Rydberg blockade on a 34-site patch of the kagome lattice, at detuning Δ = 0

34 atoms sit on a triangular grid of spacing 1 (dots are empty):
 1   .   .   .   .   .
   2   .   .   .   .
 3   4   5   6   7   8
   .   9   .  10   .
11  12  13  14  15  16
  17   .  18   .   .
19  20  21  22  23  24
   .  25   .  26   .
27  28  29  30  31  32
  33   .   .   .   .
34   .   .   .   .   .
A radius of 1.9 blockades 94 pairs. No such pair may be doubly excited. In units of half the Rabi frequency, H = −Σ σˣᵢ − Δk on the allowed configurations, where k counts excited atoms and Δ = 0. Bound the lowest energy E₀.

Bounds, including those on Hψ/ψ, ⟨k⟩ and the cliques' levels, are rounded outwards (lower ones down, upper ones up). Widths come from the printed bounds.

Keeping the blockade only inside the cliques {1,2,3}, {4,9,12}, {5,6}, {7,15}, {8,10,16}, {11,19}, {13,14,18}, {17,20,21}, {22,25,30}, {23,24,26}, {27,34}, {28,29,33}, {31,32} enlarges the space, which can only lower the energy. Each clique is then a superatom whose drive grows as √size, with lowest level −√3 > −1.733 and −√2 > −1.415, so E₀ ≥ −8×1.733 − 5×1.415 = −20.939.

Off-diagonal elements are ≤ 0, so E₀ ≥ min Hψ/ψ for any ψ > 0 (Barta). The N(k) configurations with k excitations leave at most F(k) atoms free to be excited. Take ψ = 0.62ᵏ. Then Hψ/ψ (last column) is lowest for an excited set that leaves the most free:
k | N | F | −k/0.62 − 0.62F ≥
0 | 1 | 34 | −21.08
1 | 34 | 31 | −20.84
2 | 467 | 28 | −20.59
3 | 3392 | 24 | −19.72
4 | 14,347 | 21 | −19.48
5 | 36,806 | 18 | −19.23
6 | 58,217 | 15 | −18.98
7 | 57,148 | 13 | −19.36
8 | 35,053 | 10 | −19.11
9 | 13,670 | 8 | −19.48
10 | 3507 | 6 | −19.85
11 | 604 | 4 | −20.23
12 | 66 | 2 | −20.6
13 | 4 | 0 | −20.97
So this ψ gives E₀ ≥ −21.08. From above, ψ = 0.5ᵏ weights the rows by N×0.25ᵏ, mostly k = 1 (4.2%), k = 2 (14.5%), k = 3 (26.2%), k = 4 (27.7%), k = 5 (17.8%), k = 6 (7.0%) and k = 7 (1.7%). The unrounded weights give ⟨k⟩ ≥ 3.684, so E₀ ≤ −(2/0.5)⟨k⟩ ≤ −14.73.

Now let ψ be any function of k. Barta gives E₀ ≥ −19.3 if every ratio r(k) = ψ(k+1)/ψ(k) has F(k)r(k) ≤ 19.3 − k/r(k−1). Rounding each down:
  r(0) = 19.3/34 → 0.5676
  r(1) = (19.3 − 1/0.5676)/31 → 0.5657
  r(2) = (19.3 − 2/0.5657)/28 → 0.563
  r(3) = (19.3 − 3/0.563)/24 → 0.5821
  r(4) = (19.3 − 4/0.5821)/21 → 0.5918
  r(5) = (19.3 − 5/0.5918)/18 → 0.6028
  r(6) = (19.3 − 6/0.6028)/15 → 0.623
  r(7) = (19.3 − 7/0.623)/13 → 0.6203
  r(8) = (19.3 − 8/0.6203)/10 → 0.6403
  r(9) = (19.3 − 9/0.6403)/8 → 0.6555
  r(10) = (19.3 − 10/0.6555)/6 → 0.674
  r(11) = (19.3 − 11/0.674)/4 → 0.7448
  r(12) = (19.3 − 12/0.7448)/2 → 1.5941
and finally 19.3 − 13/1.5941 ≈ 11 ≥ 0. This is a tridiagonal eigenproblem with squared off-diagonals (k+1)F(k) = 34, 62, 84, 96, 105, 108, 105, 104, 90, 80, 66, 48, 26. Rayleigh's upper bound replaces F(k) by its mean (k+1)N(k+1)/N(k), giving 34, 2²×467/34 ≈ 54.9, 3²×3392/467 ≈ 65.4, 4²×14347/3392 ≈ 67.7, 5²×36806/14347 ≈ 64.1, 6²×58217/36806 ≈ 56.9, 7²×57148/58217 ≈ 48.1, 8²×35053/57148 ≈ 39.3, 9²×13670/35053 ≈ 31.6, 10²×3507/13670 ≈ 25.7, 11²×604/3507 ≈ 20.8, 12²×66/604 ≈ 15.7, 13²×4/66 ≈ 10.2.

Barta's and Rayleigh's bounds, each optimized separately, with parameters counted after symmetry and widths relative to the 15.2632 that driving provably gains:
  ψ(k), from the two tridiagonal eigenvalues (13 parameters): [−19.2981, −14.7813], 30%
  a factor per excited atom (18 parameters, 1 s): [−20.0677, −15.1031], 33%
  × a function of k (30 parameters, 4 s): [−18.2164, −15.1237], 20%
  × a factor per free atom (47 parameters, 6 s): [−16.0074, −15.2406], 5.0%
  eigenvector (all 223,316 configurations, 1 s): [−15.2633, −15.2632]

Eigenvectors also give E₀ ≥ −14.2435 at Δ = −0.25 and −16.4369 at 0.25. By concavity in Δ, the ground state's ⟨k⟩ lies between 4(15.2632 − 14.2435) = 4.0788 and 4(16.4369 − 15.2632) = 4.6948.